Six-state clock model on the simple cubic lattice, with J₁, J₂, J₃ and J₄

The infinite simple cubic lattice consists of the integer points (x, y, z), with metric R² = x² + y² + z². Each site has an angle φ that is a multiple of 60°, and H = Σ 2J cos(φᵢ − φⱼ), counting each pair once, with couplings labelled by symmetry class.

class | R² | example | pairs per site
1 | 1 | (0,0,0) to (1,0,0) | 3
2 | 2 | (0,0,0) to (1,1,0) | 6
3 | 3 | (0,0,0) to (1,1,1) | 4
4 | 4 | (0,0,0) to (2,0,0) | 3

Bound the ground-state energy per site, E₀, for (J₁, J₂, J₃, J₄) = (4, 1, 1, 1), (−3, −1, 1, 1), (3, 2, 1, −1) and (4, 1, −1, −1).

With spatial averages C = ⟨2cos(φᵢ − φⱼ)⟩, the energy per site is E = 3J₁C₁ + 6J₂C₂ + 4J₃C₃ + 3J₄C₄. An inequality that holds in every state of a small cluster can be averaged over all the cluster's symmetry images. That makes it a linear constraint on these moments in any configuration, periodic or not. Below, a, b, c, … are the values on a cluster's sites, in order, and brackets give the classes of their pairs. Each step adds a constraint that the last optimum violates, and minimizes E again. The steps were picked from a wider search, with the final certificate known.

For (4, 1, 1, 1), E = 12C₁ + 6C₂ + 4C₃ + 3C₄. Term by term, E ≥ −50 at the moments (C₁, C₂, C₃, C₄) = (−2, −2, −2, −2).
On the right triangle a (0,0,0), b (1,0,0), c (0,1,0) [ab, ac in class 1; bc in 2], with [ab] for 2cos(a − b), 3[ab] + 3[ac] + 2[bc] ≥ −8 in all 6³ states, so L₁ = 4 + 3C₁ + C₂ ≥ 0. It was −4 at the last optimum; now linear programming gives E ≥ −34 at (−2/3, −2, −2, −2).
On the triangle a (0,0,0), b (2,0,0), c (1,1,1) [ac, bc in 3; ab in 4], 2[ab] + 3[ac] + 3[bc] ≥ −8 in all 6³ states, so L₂ = 4 + 3C₃ + C₄ ≥ 0. It was −4; now E ≥ −86/3 at (−2/3, −2, −2/3, −2).
On (0,0,0), (2,0,0), (1,1,0) [ac, bc in 2; ab in 4], 2[ab] + [ac] + [bc] ≥ −4 in all 6³ states, so L₃ = 2 + C₂ + C₄ ≥ 0. It was −2; now E ≥ −76/3 at (−2/3, −2, −4/3, 0).
On (1,0,0), (0,1,0), (0,0,1) [all pairs in class 2], [ab] + [ac] + [bc] ≥ −3 in all 6³ states, so L₄ = 1 + C₂ ≥ 0. It was −1; now E ≥ −25 at (−1, −1, −1, −1).
On a (−1,0,0), b (0,0,0), c (1,0,0), d (0,1,1) [ab, bc in 1; bd in 2; ad, cd in 3; ac in 4], 2[ab] + 2[ac] + [ad] + 2[bc] + [bd] + [cd] ≥ −6 in all 6⁴ states, so L₅ = 6 + 4C₁ + C₂ + 2C₃ + 2C₄ ≥ 0. It was −3; now E ≥ −85/4 at (−1, −1, −7/4, 5/4).
On a (0,0,0), b (1,0,0), c (0,1,0), d (1,1,0), e (0,0,1), f (1,0,1), add these lines, whose means follow the arrows:
  6[ab] + 5([ac] + [ae] + [bd] + [bf]) + 4([cd] + [ef]) → 34C₁
  5([ad] + [af] + [bc] + [be]) + 4([ce] + [df]) → 28C₂
  4([cf] + [de]) → 8C₃
Over 6⁶ states the least sum is −28, so L₆ = 14 + 17C₁ + 14C₂ + 4C₃ ≥ 0. It was −24; now E ≥ −398/27 at (−38/27, 2/9, 46/27, −2).
On (0,0,0), (1,0,0), (2,0,0) [ab, bc in 1; ac in 4], 3[ab] + 2[ac] + 3[bc] ≥ −8 in all 6³ states, so L₇ = 4 + 3C₁ + C₄ ≥ 0. It was −20/9; now E ≥ −14 at (−2, 2, −2, 2).
The certificate is E + 14 = (4/3)L₅ + (1/3)L₆ + (1/3)L₇, in which no term is negative. From above, a search of periodic cells suggests φ = 300° where x + y + z ≡ 0 mod 2; otherwise φ = 120° (2-site cell). Per cell 2cos(φᵢ − φⱼ) sums to −12 over 6, 24 over 12, −16 over 8 and 12 over 6 pairs, which matches the optimum, so E₀ = −14.
Relative to the ordering energy (a uniformly random configuration’s energy minus this one’s), 14, the gap went 257%, 143%, 105%, 81%, 79%, 52%, 5.3%, 0, and dropping one constraint reopens it to 19% (L₅), 52% (L₆) or 5.3% (L₇). The simpler choice of φ = 0° everywhere has moments (2, 2, 2, 2), so the certificate's nonzero terms are L₅ = 24, L₆ = 84 and L₇ = 12, and it lies (4/3)·24 + (1/3)·84 + (1/3)·12 = 64 above the lower bound.

For (−3, −1, 1, 1), E = −9C₁ − 6C₂ + 4C₃ + 3C₄. With L₁ to L₇, E ≥ −116/3 at (2, 2, −2/3, −2).
On the sites of L₇, −3[ab] + 2[ac] − 3[bc] ≥ −8 in all 6³ states, so L₈ = 4 − 3C₁ + C₄ ≥ 0. It was −4; now E ≥ −32 at (2, 2, −2, 2).
On (0,0,0), (1,1,0), (0,0,1) [ac in 1; ab in 2; bc in 3], −2[ab] − [ac] + [bc] ≥ −4 in all 6³ states, so L₉ = 4 − C₁ − 2C₂ + C₃ ≥ 0. It was −4; now E ≥ −68/3 at (2/3, 4/3, −2/3, −2).
On the sites of L₃, 2[ab] − [ac] − [bc] ≥ −4 in all 6³ states, so L₁₀ = 2 − C₂ + C₄ ≥ 0. It was −4/3; now E ≥ −22 at (1, 1, −1, −1).
On the rectangle a (0,0,0), b (1,1,0), c (0,0,1), d (1,1,1) [ac, bd in 1; ab, cd in 2; ad, bc in 3], −[ab] − [ac] + [ad] + [bc] − [bd] − [cd] ≥ −4 in all 6⁴ states, so L₁₁ = 2 − C₁ − C₂ + C₃ ≥ 0. It was −1; now E ≥ −56/3 at (4/3, 2, 4/3, 0).
On a (1,0,−1), b (0,−1,0), c (0,0,0), d (1,0,0), e (0,1,0), f (1,0,1), add:
  12[cd] − 7([ad] + [bc] + [ce] + [df]) → −16C₁
  −7([ac] + [bd] + [cf] + [de]) → −28C₂
  4([ab] + [ae] + [bf] + [ef]) → 16C₃
  4([af] + [be]) → 8C₄
Over 6⁶ states the least sum is −40, so L₁₂ = 10 − 4C₁ − 7C₂ + 4C₃ + 2C₄ ≥ 0. It was −4; now E ≥ −16 at (2, 2, 2, 2).
The certificate is E + 16 = (5/3)L₈ + (4/3)L₁₁ + (2/3)L₁₂. Take φ = 0° everywhere. Per cell 2cos(φᵢ − φⱼ) sums to 6 over 3, 12 over 6, 8 over 4 and 6 over 3 pairs, which matches the optimum, so E₀ = −16.
Relative to the ordering energy, 16, the gap went 142%, 100%, 42%, 38%, 17%, 0, and dropping one constraint reopens it to 38% (L₈), 14% (L₁₁) or 17% (L₁₂). For general couplings the multipliers are (12J₂ + 8J₃ + 9J₄)/3 on L₈, (24J₂ + 28J₃)/3 on L₁₁, (−6J₂ − 4J₃)/3 on L₁₂ and −3J₁ − 12J₂ − 12J₃ − 9J₄ on (2 − C₁). Varying J₄ alone, the proof holds for 4/9 ≤ J₄ ≤ 1.

For (3, 2, 1, −1), E = 9C₁ + 12C₂ + 4C₃ − 3C₄. With L₁ to L₁₂, E ≥ −370/17 at (8/17, −1, −2, 2).
On the sites of L₉, [ab] + [ac] + 2[bc] ≥ −4 in all 6³ states, so L₁₃ = 4 + C₁ + C₂ + 2C₃ ≥ 0. It was −9/17; now E ≥ −106/5 at (2/5, −1, −17/10, 2).
On the sites of L₁₁, [ab] + [ac] + [ad] + [bc] + [bd] + [cd] ≥ −4 in all 6⁴ states, so L₁₄ = 2 + C₁ + C₂ + C₃ ≥ 0. It was −3/10; now E ≥ −266/13 at (4/13, −1, −17/13, 2).
On the regular tetrahedron a (0,0,0), b (1,1,0), c (1,0,1), d (0,1,1) [all pairs in class 2], [ab] + [ac] + [ad] + [bc] + [bd] + [cd] ≥ −4 in all 6⁴ states, so L₁₅ = 2 + 3C₂ ≥ 0. It was −1; now E ≥ −248/13 at (2/39, −2/3, −18/13, 2).
On a (0,0,0), b (1,0,0), c (0,1,0), d (1,1,0), e (0,0,1), f (1,0,1), g (0,1,1), add:
  2([bd] + [bf] + [cd] + [cg] + [ef] + [eg]) + [ab] + [ac] + [ae] → 15C₁
  2([bc] + [be] + [ce] + [df] + [dg] + [fg]) + [ad] + [af] + [ag] → 15C₂
  2([bg] + [cf] + [de]) → 6C₃
Over 6⁷ states the least sum is −12, so L₁₆ = 4 + 5C₁ + 5C₂ + 2C₃ ≥ 0. It was −24/13; now E ≥ −16 at (2/3, −2/3, −2, 2).
The certificate is E + 16 = L₁₅ + (9/5)L₁₆ + (2/5)(2 + C₃) + 3(2 − C₄). Take φ = 180° where z ≡ 0 mod 2; otherwise φ = 0° (2-site cell). Per cell 2cos(φᵢ − φⱼ) sums to 4 over 6, −8 over 12, −16 over 8 and 12 over 6 pairs, which matches the optimum, so E₀ = −16.
Relative to the ordering energy, 16, the gap went 36%, 33%, 28%, 19%, 0, and dropping one constraint reopens it to 6.3% (L₁₅) or 19% (L₁₆). As C₁ = 2/3 − (1/3)L₁₅ + (1/5)L₁₆ − (2/5)(2 + C₃), any configuration within ε of E₀ has 2/3 − ε ≤ C₁ ≤ 2/3 + (1/9)ε.

For (4, 1, −1, −1), E = 12C₁ + 6C₂ − 4C₃ − 3C₄. With L₁ to L₁₆, E ≥ −746/25 at (−34/25, 2/25, 2, 2).
On the square a (0,0,0), b (1,0,0), c (0,1,0), d (1,1,0) [ab, ac, bd, cd in 1; ad, bc in 2], [ab] + [ac] + [ad] + [bc] + [bd] + [cd] ≥ −4 in all 6⁴ states, so L₁₇ = 2 + 2C₁ + C₂ ≥ 0. It was −16/25; now E ≥ −26 at (−2, 2, 2, 2).
The certificate is E + 26 = 6L₁₇ + 4(2 − C₃) + 3(2 − C₄). Take φ = 180° where y + z ≡ 0 mod 2; otherwise φ = 0° (2-site cell). Per cell 2cos(φᵢ − φⱼ) sums to −4 over 6, −8 over 12, 16 over 8 and 12 over 6 pairs, and the moments are (−2/3, −2/3, 2, 2), so E₀ = −26.
Relative to the ordering energy, 26, the gap went 15%, 0, and dropping one constraint reopens it to 15% (L₁₇). The simpler choice of φ = 0° everywhere has moments (2, 2, 2, 2), so the certificate's nonzero term is L₁₇ = 8, and it lies 6·8 = 48 above the lower bound.

The searches whose results were kept took 0.5 s.